Moment hierarchy for the spin-1 Heisenberg model on a six-coordinated hexagonal net, J = (1, 0.6, 0.5)

Spins 1 sit on an infinite six-coordinated hexagonal net. Its 3D cell has six sites (A1 to A6), and A6(1,1,0) is A6 shifted by (1,1,0) cells. Each cell's 18 bonds form three symmetry classes:
class 1, J₁ = 1: A1–A4, A1–A6(1,1,0), A2–A3, A2–A6(0,1,0), A3–A5(−1,0,1), A4–A5 (making chains)
class 2, J₂ = 0.6: A1–A2, A1–A5(0,1,0), A2–A5(0,1,1), A3–A4(0,0,1), A3–A6, A4–A6 (making chains)
class 3, J₃ = 0.5: A1–A1(1,1,0), A2–A2(0,1,0), A3–A3(1,1,0), A4–A4(0,1,0), A5–A5(1,0,0), A6–A6(1,0,0) (making chains)
H = Σ J Sᵢ·Sⱼ counts each bond once, with ħ = 1. Bound the ground-state energy per site, e.

Bounds and proved ranges are rounded outwards (lower ends down, upper ends up), and a tiny safety margin can shift even round values. Gaps and percentages come from the printed numbers.

Let c₁, c₂, c₃ be the means of ⟨S·S⟩ over each class. Then e = c₁ + 0.6 c₂ + 0.5 c₃. Squares give a first bound. Their four-spin terms cancel by S×S = iS, and an unbonded pair is given its extreme S·S.
Let S be A1's spin, and L₁ the sum over A4, A6(1,1,0), L₂ the sum over A2, A5(0,1,0) and L₃ the sum over A1(1,1,0), A1(−1,−1,0). For U = −4.86 S − L₁ − 0.57 L₂ − 0.47 L₃ + iS×(L₁ + 0.57 L₂ + 0.47 L₃) and V = 4.86 + S·(L₁ + 0.57 L₂ + 0.47 L₃),
  0 ≤ U†·U + V² = 70.8588 + 26.16 S·L₁ + 15.6465 S·L₂ + 13.0425 S·L₃ + 3L₁² + 3.42 L₁·L₂ + 2.82 L₁·L₃ + 0.9747 L₂² + 1.6074 L₂·L₃ + 0.6627 L₃².
On average S·L₁ = 2c₁, S·L₂ = 2c₂, S·L₃ = 2c₃, L₁² ≤ 6, L₁·L₂ ≤ 4, L₁·L₃ ≤ 4, L₂² ≤ 6, L₂·L₃ ≤ 4 and L₃² ≤ 6, so 52.32 c₁ + 31.293 c₂ + 26.085 c₃ ≥ −130.0728.
Multiplying by 0.01911 gives e ≥ −2.4857 + R, with the remainder R = 0.00017 c₁ + 0.002 c₂ + 0.00152 c₃ (rounded away from zero). Since c₁ ≥ −2, c₂ ≥ −2 and c₃ ≥ −2, R ≥ −0.00738. So e ≥ −2.4931.

Any state bounds e from above. These repeat a unit along the given cell vectors, perhaps with commuting or disjoint gates on top, so that interval arithmetic can evaluate them on the infinite lattice.
optimized unit | repeated by | e ≤
18 unentangled spins | (2,1,0) (1,2,0) (0,0,1) | −1.55 + 10⁻⁶
18 spins with 54 commuting gates exp(−iθSᶻSᶻ), one a bond, in local axes | (2,1,0) (1,2,0) (0,0,1) | −1.7802
one 10-site and one 8-site cluster | (2,1,0) (1,2,0) (0,0,1) | −1.7148
one 10-site and one 8-site cluster joined by six 3-site gates | (2,1,0) (1,2,0) (0,0,1) | −1.7765

The matrix ⟨P†Q⟩ over any list of operators is positive semidefinite in every state. A ground state averaged over symmetries keeps its energy, so entries can be equated under translations and 12 point operations, and many vanish or coincide by spin symmetries and time reversal. Optimizing over the remaining entries, or moments, is a semidefinite program, whose dual certificate is verified in interval arithmetic. The list is centred on A1, with 1 included, and reach is the sum of an operator's sites' distances from the centre, in bonds. For example, with A1, A4, A2 as sites 0 to 2, the matrix's real part, summed over components, includes
P \ Q | S₀ | S₁ | S₂ | iS₀×S₁ | iS₀×S₂
S₀ | 2 | c₁ | c₂ | −c₁ | −c₂
S₁ | c₁ | 2 | ⟨S₁·S₂⟩ | c₁ | 0
S₂ | c₂ | ⟨S₁·S₂⟩ | 2 | 0 | c₂
iS₀×S₁ | −c₁ | c₁ | 0 | 4 − c₁ − ⟨(S₀·S₁)²⟩ | 2⟨S₁·S₂⟩ − Re⟨(S₀·S₁)(S₀·S₂)⟩
iS₀×S₂ | −c₂ | 0 | c₂ | 2⟨S₁·S₂⟩ − Re⟨(S₀·S₁)(S₀·S₂)⟩ | 4 − c₂ − ⟨(S₀·S₂)²⟩

rung | operators added (how many) | moments | e ≥ | relative gap to −1.7802 | uncertified c₁, c₂, c₃ | seconds
1 | Sᵢ to reach 1 (7) | 11 | −4.2001 | 136% | −2.00, −2.00, −2.00 | <0.1
2 | Sᵢ to reach 2 (33) | 81 | −3.1001 | 74% | −2.00, −1.00, −1.00 | <0.1
3 | Sᵢ·Sⱼ on bonds to reach 1 (6) | 93 | −3.1001 | 74% | −2.00, −1.00, −1.00 | <0.1
4 | Sᵢ×Sⱼ on bonds to reach 1 (6) | 93 | −2.0450 | 15% | −1.35, −0.64, −0.62 | <0.1
5 | rank-2 SᵢSⱼ on bonds to reach 1 (6) | 93 | −2.0450 | 15% | −1.35, −0.64, −0.62 | <0.1
6 | products of spins two steps apart to reach 2 (123) | 900 | −1.9888 | 12% | −1.29, −0.63, −0.65 | 0.5
7 | three-spin products to reach 2 (60) | 1047 | −1.9839 | 11% | −1.28, −0.63, −0.65 | 0.9
8 | Sᵢ to reach 3 (111); Sᵢ·Sⱼ on bonds to reach 4 (49); Sᵢ×Sⱼ on bonds to reach 4 (49); rank-2 SᵢSⱼ on bonds to reach 4 (49) | 4338 | −1.9127 | 7.4% | −1.25, −0.61, −0.59 | 25
Rank 2 is the symmetric traceless part of the tensor product, and pairs two steps apart get all three products. Three-spin products live on connected triples, as Sᵢ(Sⱼ·Sₖ) and Sᵢ·(Sⱼ×Sₖ). The levels of a two-arm star require 2c₁ ≥ −3, but rungs 1, 2 and 3 have −4.00, −4.00 and −4.00. Rung 4 has −2.70.

Starting from rung 7's −1.9839, each group of operators is either dropped or extended by one shell, and the extensions' gains were used to choose rung 8:
operators | e ≥ if dropped | next reach (how many) | moments | e ≥ if extended
Sᵢ | −2.1428 | 3 (111) | 2985 | −1.9275
Sᵢ·Sⱼ on bonds | −1.9923 | 3 (36) | 1556 | −1.9822
Sᵢ×Sⱼ on bonds | −2.0507 | 3 (36) | 2053 | −1.9434
rank-2 SᵢSⱼ on bonds | −1.9839 | 3 (36) | 2538 | −1.9839
products of spins two steps apart | −2.0389 | 3 (201) | 2094 | −1.9759
three-spin products | −1.9888 | not run | – | –
Dropping Sᵢ costs most, 0.1589 or 78% of that rung's gap. Of the extensions that were run, that of Sᵢ gains most, 0.0564 or 28% of that rung's gap. Adding Sᵢ×Sⱼ on bonds gained 1.0551 at first, but only 0.0668 of that is lost by dropping them now.

Rung 8 raises the −2.4931 worked out above to −1.9127, with a separate certificate that isn't printed. So −1.9127 ≤ e ≤ −1.7802, which is 0.2302 to 0.3627 below the unentangled state's −1.55. Minimizing and maximizing a mean under rung 7 and e ≤ −1.7802 bounds it too.
symmetry-averaged mean | rung 8, uncertified | best trial state | proved range
c₁ | −1.252 | −1.210 | −1.451 to −0.702
c₂ | −0.608 | −0.526 | −1.134 to −0.114
c₃ | −0.592 | −0.509 | −1.204 to −0.131
S·S on A1–A6 (2 steps) | 0.462 | not run | 0.137 to 0.600
S·S on A1–A5 (2 steps) | 0.819 | not run | ≥ −0.387
S·S on A1–A1(1,0,0) (3 steps) | −0.404 | not run | −0.951 to 0.356
S·S on A1–A4(1,0,0) (3 steps) | 0.364 | not run | not run

At other values of J₃, rung 7 and a state with commuting gates, its repeating unit and angles chosen afresh for each row, give these bounds, beside the rung's uncertified means:
J₃ | e ≥ | e ≤ | relative gap | c₁ | c₂ | c₃ | S·S on A1–A6
−0.1 | −1.7016 | −1.5100 | 13% | −1.34 | −0.62 | −0.08 | 0.31
0.1 | −1.7679 | −1.5916 | 11% | −1.34 | −0.64 | −0.42 | 0.44
0.3 | −1.8645 | −1.6820 | 11% | −1.32 | −0.64 | −0.54 | 0.48
0.7 | −2.1251 | −1.8853 | 13% | −1.22 | −0.61 | −0.77 | 0.51
0.9 | −2.2958 | −1.9963 | 15% | −1.08 | −0.59 | −0.95 | 0.51
1.3 | −2.7445 | −2.3964 | 15% | −0.79 | −0.59 | −1.23 | 0.51